Certifying the spin gap of a C₁₂H₁₂ hydrocarbon with one square in the Pariser–Parr–Pople model

The molecule is C₁₂H₁₂, with the SMILES C=CC=C(C=C)C1=CC(C=C)=C1. Its 12 carbons, numbered in that order, have one π orbital each, and the 12 bonds are 1–2–3–4–5–6, 7–8–9–10–11, 4–7, 7–12 and 9–12. The Hamiltonian is H = −t Σ hᵢⱼ + U Σ nᵢ↑nᵢ↓ + Σ Vᵢⱼ(nᵢ − 1)(nⱼ − 1), where hᵢⱼ = Σσ (c†ᵢσ cⱼσ + h.c.) hops along a bond. Here t = 2.4 eV and U = 8 eV. The geometry is idealized as flat, with bonds of 1.4 Å, regular rings, radial bonds from the rings and 120° angles in the chains; 1–2–3–4, 2–3–4–5, 7–4–5–6, 3–4–7–8 and 12–9–10–11 are trans. The last sum has each pair of atoms once. At r Å apart, Vᵢⱼ is the screened form U/(2√(1 + 0.6117r²)) rounded to 0.01 eV, which at the shortest distances gives 2.70 eV at 1.40 Å, 2.17 eV at 1.98 Å and 1.87 eV at 2.42 Å.

For 12 π electrons in this finite lattice model, E(S) is the lowest energy with total spin S. Which spin lies lowest, and by how much?

Bounds are rounded outwards (lower ones down, upper ones up). Gaps and ratios come from the rounded numbers.

The Hückel levels are ±5.651, ±4.362, ±3.121, ±2.618, ±1.250 and 0 (twice) eV, so 12 free electrons leave an open shell, with two in the two orbitals at 0 eV. That level is spanned by |1⟩ − |3⟩ + |7⟩ − |9⟩ + |11⟩ and |8⟩ − |12⟩, which share no atom. Atoms 1, 3, 5, 7, 9 and 11 form one sublattice, against six in the other, so Ovchinnikov's rule suggests S = 0. The table has the first four of the seven possible spins.

S | multiplets | free electrons | E(S) ≤ (Lanczos vector)
0 | 226,512 | −34.00 | −21.696
1 | 382,239 | −34.00 | −21.404
2 | 196,625 | −31.50 | −19.828
3 | 44,044 | −26.27 | −16.558

The trial states suggest Δ = E(1) − E(0) ≈ 0.292 eV, but a positive lower bound on Δ needs a lower bound on E(1) above −21.696 eV. We minimize ⟨H⟩ over moments for which ⟨A†B⟩ is a positive semidefinite matrix, and verify the dual solution in interval arithmetic. The sector enters as ⟨A†Z⟩ = 0 for Z = Σnᵢ − 12 and the total Sᶻ − S and S⁺, which annihilate a multiplet's top state. Moments are averaged over particle–hole conjugation. Rung 0 draws A and B from 1, cᵢσ, nᵢ, nᵢ↑nᵢ↓, cᵢ↑cᵢ↓ and the spins Sᵢ, and each later rung adds a family, all together with adjoints, spin-rotated images and i ↔ j.

rung | added | moments | seconds | E(0) ≥ | E(1) ≥ | Δ ≥ | Δ ≤
0 | – | 312 and 552 | 0.3 | −34.005 | −34.005 | −12.309 | 12.601
1 | nᵢ↓cᵢ↑ on the 12 atoms | 408 and 750 | 0.5 | −24.569 | −24.017 | −2.321 | 3.165
2 | c†ᵢσ cⱼσ′ and cᵢσ cⱼσ′ on the 12 bonds | 873 and 1860 | 4.7 | −23.584 | −22.917 | −1.221 | 2.180
3 | Sᶻᵢcⱼ↑ + S⁻ᵢcⱼ↓ on the 12 bonds | 1215 and 2544 | 9.8 | −22.443 | −22.152 | −0.456 | 1.039
4 | nᵢcⱼ↑ on the 12 bonds | 1761 and 3649 | 32 | −22.348 | −22.034 | −0.338 | 0.944

No rung proves Δ > 0: the last leaves 0.630 eV between the bounds on E(1), which is 2.2 times the expected gap. The differences of each rung's two lower bounds, 0.552, 0.667, 0.291 and 0.314 eV from rung 1 on, are only estimates. At rung 2, a rotation-invariant mixture with only ⟨S²⟩ ≥ 2 has 873 moments and gives E(1) ≥ −23.546 eV, a loss of 0.629 eV. Keeping Sᶻ = 1 but dropping the condition on S⁺ gives −22.929 eV, a loss of 0.012 eV.

Some uncertified moments at rung 4, beside the trial states', are:

moment | S = 0, optimum | S = 0, trial | S = 1, optimum | S = 1, trial
⟨Sᶻ₁⟩ | 0.000 | 0.000 | 0.152 | 0.147
⟨Sᶻ₂⟩ | 0.000 | 0.000 | −0.032 | −0.052
⟨Sᶻ₃⟩ | 0.000 | 0.000 | 0.127 | 0.148
⟨Sᶻ₄⟩ | 0.000 | 0.000 | −0.001 | −0.042
⟨Sᶻ₅⟩ | 0.000 | 0.000 | 0.006 | 0.017
⟨Sᶻ₆⟩ | 0.000 | 0.000 | 0.021 | −0.026
⟨Sᶻ₇⟩ | 0.000 | 0.000 | 0.068 | 0.111
⟨Sᶻ₈⟩ | 0.000 | 0.000 | 0.247 | 0.258
⟨h₁₂⟩ | 1.431 | 1.512 | 1.391 | 1.470
⟨h₂₃⟩ | 1.024 | 0.931 | 1.063 | 0.979
⟨h₃₄⟩ | 1.170 | 1.230 | 1.098 | 1.148
⟨h₄₅⟩ | 0.814 | 0.759 | 0.849 | 0.763
⟨h₄₇⟩ | 0.990 | 0.916 | 1.008 | 0.994
⟨h₅₆⟩ | 1.582 | 1.610 | 1.542 | 1.607
⟨h₇₈⟩ | 0.869 | 0.862 | 0.877 | 0.854
⟨h₇,₁₂⟩ | 0.875 | 0.871 | 0.880 | 0.854
electrons per orbital at −2.618 | 1.886 | 1.873 | 1.878 | 1.876
electrons per orbital at −1.250 | 1.788 | 1.770 | 1.722 | 1.765
electrons per orbital at 0.000 | 1.000 | 1.000 | 1.000 | 1.000
electrons per orbital at 1.250 | 0.212 | 0.230 | 0.279 | 0.235

For the plain Hubbard model on the same graph, in units of t, the first rungs give these lower bounds on Δ.

model | E(0) ≤ | E(1) ≤ | difference | rung 1 | rung 2 | rung 3
Hubbard, U = 1t | −11.598 | −11.572 | 0.026 | −0.165 | −0.157 | −0.057
Hubbard, U = 2t | −9.524 | −9.438 | 0.086 | −0.456 | −0.410 | −0.129
Hubbard, U = 4t | −6.657 | −6.470 | 0.187 | −0.818 | −0.722 | −0.200